Rydberg blockade on a 13-site fragment of the face-centred cubic lattice, at detuning Δ = 0

Among 13 atoms, the blockaded pairs are 1–4, 2–4, 3–6, 3–7, 4–7, 4–8, 5–8, 5–9, 6–7, 6–10, 7–10, 7–11, 8–9, 8–12, 8–13, 9–13, 10–11, 12–13. No such pair may be doubly excited. In units of half the Rabi frequency, H = −Σ σˣᵢ − Δk on the allowed configurations, where k counts excited atoms and Δ = 0. Bound the lowest energy E₀.

Bounds, including those on Hψ/ψ, ⟨k⟩ and the cliques' levels, are rounded outwards (lower ones down, upper ones up). Widths come from the printed bounds.

Keeping the blockade only inside the cliques {1,4}, {2}, {3,6,7}, {5,9}, {8,12,13}, {10,11} enlarges the space, which can only lower the energy. Each clique is then a superatom whose drive grows as √size, with lowest level −√3 > −1.733, −√2 > −1.415 and −√1 = −1, so E₀ ≥ −2×1.733 − 3×1.415 − 1 = −8.711.

Off-diagonal elements are ≤ 0, so E₀ ≥ min Hψ/ψ for any ψ > 0 (Barta). The N(k) configurations with k excitations leave at most F(k) atoms free to be excited. Take ψ = 0.63ᵏ. Then Hψ/ψ (last column) is lowest for an excited set that leaves the most free:
k | N | such a set | its free atoms | F | −k/0.63 − 0.63F ≥
0 | 1 | {} | {1…13} | 13 | −8.19
1 | 13 | {1} | {2,3,5…13} | 11 | −8.52
2 | 60 | {1,2} | {3,5…13} | 10 | −9.48
3 | 124 | {1,2,3} | {5,8…13} | 7 | −9.18
4 | 124 | {1,2,3,10} | {5,8,9,12,13} | 5 | −9.5
5 | 57 | {1,2,3,5,10} | {12,13} | 2 | −9.2
6 | 9 | {1,2,3,5,10,12} | {} | 0 | −9.53
So this ψ gives E₀ ≥ −9.53. From above, ψ = 0.65ᵏ weights the rows by N×0.4225ᵏ ≈ 1, 5.49, 10.7, 9.35, 3.95, 0.767, 0.0512. The unrounded weights give ⟨k⟩ ≥ 2.391, so E₀ ≤ −(2/0.65)⟨k⟩ ≤ −7.35.

Now let ψ be any function of k. Barta gives E₀ ≥ −9.25 if every ratio r(k) = ψ(k+1)/ψ(k) has F(k)r(k) ≤ 9.25 − k/r(k−1). Rounding each down:
  r(0) = 9.25/13 → 0.7115
  r(1) = (9.25 − 1/0.7115)/11 → 0.7131
  r(2) = (9.25 − 2/0.7131)/10 → 0.6445
  r(3) = (9.25 − 3/0.6445)/7 → 0.6564
  r(4) = (9.25 − 4/0.6564)/5 → 0.6312
  r(5) = (9.25 − 5/0.6312)/2 → 0.6642
and finally 9.25 − 6/0.6642 ≈ 0.22 ≥ 0. This is a tridiagonal eigenproblem with squared off-diagonals (k+1)F(k) = 13, 22, 30, 28, 25, 12. Rayleigh's upper bound replaces F(k) by its mean (k+1)N(k+1)/N(k), giving 13, 2²×60/13 ≈ 18.5, 3²×124/60 ≈ 18.6, 4²×124/124 ≈ 16.0, 5²×57/124 ≈ 11.5, 6²×9/57 ≈ 5.68.

Or each excited atom brings its own factor:
atoms | neighbours | factor | true occupation ≈
1, 2 | 1: {4} | 0.89 | 0.42
3, 5, 11, 12 | 3: {6,7} | 0.67 | 0.29
6, 9, 10, 13 | 6: {3,7,10} | 0.67 | 0.14
4 | 4: {1,2,7,8} | 0.45 | 0.05
7, 8 | 7: {3,4,6,10,11} | 0.33 | 0.03
Of the 388 configurations, none is worse than the first of these three:
  {1,2,7,8} excited, none free: −2/0.89 − 2/0.33 ≥ −8.308
  {1,2,7} excited, {5,8,9,12,13} free: −2/0.89 − 1/0.33 − 4×0.67 − 0.33 ≥ −8.288
  {1,2} excited, {3,5…13} free: −2/0.89 − 8×0.67 − 2×0.33 ≥ −8.268
So E₀ ≥ −8.308, against −9.53 with one factor.

Barta's and Rayleigh's bounds, each optimized separately, with parameters counted after symmetry and widths relative to the 7.6778 that driving provably gains:
  ψ(k), from the two tridiagonal eigenvalues (6 parameters): [−9.2468, −7.3797], 24%
  a factor per excited atom (5 parameters): [−8.2361, −7.6593], 7.5%
  × a function of k (10 parameters): [−8.1697, −7.6617], 6.6%
  × a factor per free atom (13 parameters): [−7.7038, −7.6776], 0.34%
  × second-neighbour pair factors (19 parameters): [−7.6881, −7.6777], 0.14%
  eigenvector (all 388 configurations): [−7.6779, −7.6778]

Eigenvectors also give E₀ ≥ −7.0454 at Δ = −0.25 and −8.3878 at 0.25. By concavity in Δ, the ground state's ⟨k⟩ lies between 4(7.6778 − 7.0454) = 2.5296 and 4(8.3878 − 7.6778) = 2.84.